Lower bounds from smaller clusters, for charges (−1, +2, +2, −1, −1) of masses (5, 1.5, 1, 1, 1) in a plane

Five point charges move in a continuous plane, with H = Σ pᵢ²/2mᵢ + Σᵢ<ⱼ qᵢqⱼ/rᵢⱼ and ħ = 1. Particles 1 to 5 have charges −1, +2, +2, −1, −1 and masses 5, 1.5, 1, 1, 1. E is the bottom of the spectrum, at zero total momentum, with identical particles symmetric in space. Labels such as 12 name groups of particles. Bound E by splitting H.

Bounds are rounded outwards (lower ones down, upper ones up), with each ν in the sums over pairs rounded down. Gaps, and percentages of them, come from the printed numbers.

If H is split into pieces, E is at least the sum of their ground energies. An attraction −g/r with kinetic energy νk²/2, where the momentum k is conjugate to the separation, has the ground energy −2g²/ν. An isolated pair has ν = 1/mᵢ + 1/mⱼ:
attracting pairs | g | ν | energy alone
12 | 2 | 13/15 | −9.231
13 | 2 | 1.2 | −20/3
24, 25 | 2 | 5/3 | −4.8
34, 35 | 2 | 2 | −4

Drop the repulsions (14, 15, 23, 45) and divide each particle's kinetic energy equally among its attractions. Rounded down, the pairs get ν₁₂ = 0.3222; ν₁₃ = 13/30; ν₂₄ = ν₂₅ = 13/18; ν₃₄ = ν₃₅ = 5/6, so E ≥ −2[4/0.3222 + 4/(13/30) + 2 × 4/(13/18) + 2 × 4/(5/6)] ≥ −84.645. Better, particle 1 gives 0.58 to 12 and 0.42 to 13; 2 gives 0.79 to 12, 0.11 to 24 and 0.1 to 25; 3 gives 0.56 to 13, 0.22 to 34 and 0.22 to 35; 4 gives 0.57 to 24 and 0.43 to 34; 5 gives 0.57 to 25 and 0.43 to 35. Then ν₁₂ = 0.6426; ν₁₃ = 0.644; ν₂₄ = 0.6433; ν₂₅ = 0.6366; ν₃₄ = ν₃₅ = 0.65, and E ≥ −2[4/0.6426 + 4/0.644 + 4/0.6433 + 4/0.6366 + 2 × 4/0.65] ≥ −74.490.

At zero total momentum p₁ can be eliminated, and any combination Σcₙpₙ with cⱼ − cᵢ = 1 (and c₁ = 0) is conjugate to the separation of i and j. A semidefinite program picks
k₁₂ = p₂ + 0.252p₃ + 0.433p₄ + 0.433p₅, ν₁₂ = 0.688
k₁₃ = 0.177p₂ + p₃ + 0.347p₄ + 0.347p₅, ν₁₃ = 0.821
k₂₄ = −0.262p₂ + 0.112p₃ + 0.738p₄ + 0.002p₅, ν₂₄ = 1.012
k₂₅ = −0.262p₂ + 0.112p₃ + 0.002p₄ + 0.738p₅, ν₂₅ = 1.012
k₃₄ = 0.073p₂ − 0.377p₃ + 0.623p₄ − 0.023p₅, ν₃₄ = 1.08
k₃₅ = 0.073p₂ − 0.377p₃ − 0.023p₄ + 0.623p₅, ν₃₅ = 1.08
To three decimals, Σνk² is 0.864p₂² + 1.197p₃² + 1.199p₄² + 1.199p₅² + 0.4p₂·p₃ + 0.399p₂·p₄ + 0.399p₂·p₅ + 0.399p₃·p₄ + 0.399p₃·p₅ + 0.4p₄·p₅, and twice the kinetic energy is 0.867p₂² + 1.2p₃² + 1.2p₄² + 1.2p₅² + 0.4p₂·p₃ + 0.4p₂·p₄ + 0.4p₂·p₅ + 0.4p₃·p₄ + 0.4p₃·p₅ + 0.4p₄·p₅. Unrounded, the latter minus the former is positive semidefinite. So E ≥ −2[4/0.688 + 4/0.821 + 2 × 4/1.012 + 2 × 4/1.08] ≥ −51.998.

A triple can also keep part of a repulsion. Each takes a positive part of the kinetic form, which fixes its three ν (rounded here, with their shares of the isolated values; the rest of each is spent in triples that lack that pair). Its energy is at least inf (hφ)/φ for its Hamiltonian h and any φ > 0 (Barta). Here log φ is a polynomial of 255 terms in compactified distances, and Bernstein expansions verify the infimum. With optimized shares:
123: potential −1.2/r₁₂ − 1.5/r₁₃ + 1.64/r₂₃, with ν₁₂ = 0.4515 (52%), ν₁₃ = 0.6845 (57%), ν₂₃ = 0.4629 (28%). Its pair 13 alone would have −6.574, and the triple is above −6.6849.
124 (and likewise 125): potential −0.4/r₁₂ − 0.74/r₂₄ + 0.64/r₁₄, with ν₁₂ = 0.1791 (21%), ν₂₄ = 0.4869 (29%), ν₁₄ = 0.1143 (9.5%). Its pair 24 alone would have −2.249, and the triple is above −2.2844.
245: potential −0.26/r₂₄ − 0.26/r₂₅ + 0.35/r₄₅, with ν₂₄ = 0.1588 (9.5%), ν₂₅ = 0.1588 (9.5%), ν₄₅ = 0.0361 (1.8%). Its pair 24 alone would have −0.8514, and the triple is above −0.8621.
134 (and likewise 135): potential −0.25/r₁₃ − 0.4/r₃₄ + 0.36/r₁₄, with ν₁₃ = 0.1520 (13%), ν₃₄ = 0.3047 (15%), ν₁₄ = 0.0466 (3.9%). Its pair 34 alone would have −1.050, and the triple is above −1.0915.
345: potential −0.48/r₃₄ − 0.48/r₃₅ + 0.65/r₄₅, with ν₃₄ = 0.3355 (17%), ν₃₅ = 0.3355 (17%), ν₄₅ = 0.0445 (2.2%). Its pair 34 alone would have −1.373, and the triple is above −1.4087.
234 (and likewise 235): potential −1/r₂₄ − 1.12/r₃₄ + 1.18/r₂₃, with ν₂₄ = 0.7510 (45%), ν₃₄ = 0.8973 (45%), ν₂₃ = 0.0617 (3.7%). Its pair 34 alone would have −2.796, and the triple is above −3.5161, by a smaller φ of 71 terms.
So E ≥ −6.6849 − 2 × 2.2844 − 0.8621 − 2 × 1.0915 − 1.4087 − 2 × 3.5161 ≥ −22.740.

From above, 300 correlated Gaussians give E ≤ −16.614, in ball arithmetic. Relative to that energy:
pieces | E ≥ | gap | seconds
pairs, equal shares | −84.645 | 409% | –
pairs, tuned shares | −74.490 | 348% | –
pairs, mixed momenta | −51.998 | 213% | 0.06
triples | −22.740 | 37% | 410
Thus −22.740 ≤ E ≤ −16.614, from the row for triples. Triples close 83% of the gap that pairs leave.

The rest is uncertified. The triples' own trial energies add up to −21.955, so up to about 13% of their gap comes from bounding them, and the rest from the splitting. With the repulsions dropped, the best triples would give about −49.6. In the Gaussian state the repulsion is 5.60 (14, 15), 8.40 (23) and 2.24 (45), or 46% of the pairs' gap of 35.384. Each triple's mean in that state exceeds its bound. The last column is the loss, relative to |E|, of the best splitting without that triple and its copies.
triple | mean | excess, over all copies | loss without it
123 | −5.8612 | 0.8237 | 18%
124 (×2) | −1.7386 | 1.0916 | 10%
245 | −0.3898 | 0.4723 | under 0.5%
134 (×2) | −0.5058 | 1.1714 | 3.4%
345 | −0.7421 | 0.6666 | 1.7%
234 (×2) | −2.5665 | 1.8992 | 34%

The relaxations' optimal ⟨1/r⟩, beside the Gaussian state's:
pairs | coupling | pairs' optimum | triples' optimum | Gaussians
12 | −2 | 11.6 | 6.7 | 7.71
13 | −2 | 9.74 | 5.4 | 3.45
14, 15 | +1 | dropped | 2.0 | 2.80
23 | +4 | dropped | 1.8 | 2.10
24, 25 | −2 | 7.91 | 4.2 | 3.39
34, 35 | −2 | 7.41 | 3.9 | 3.40
45 | +1 | dropped | 1.4 | 2.24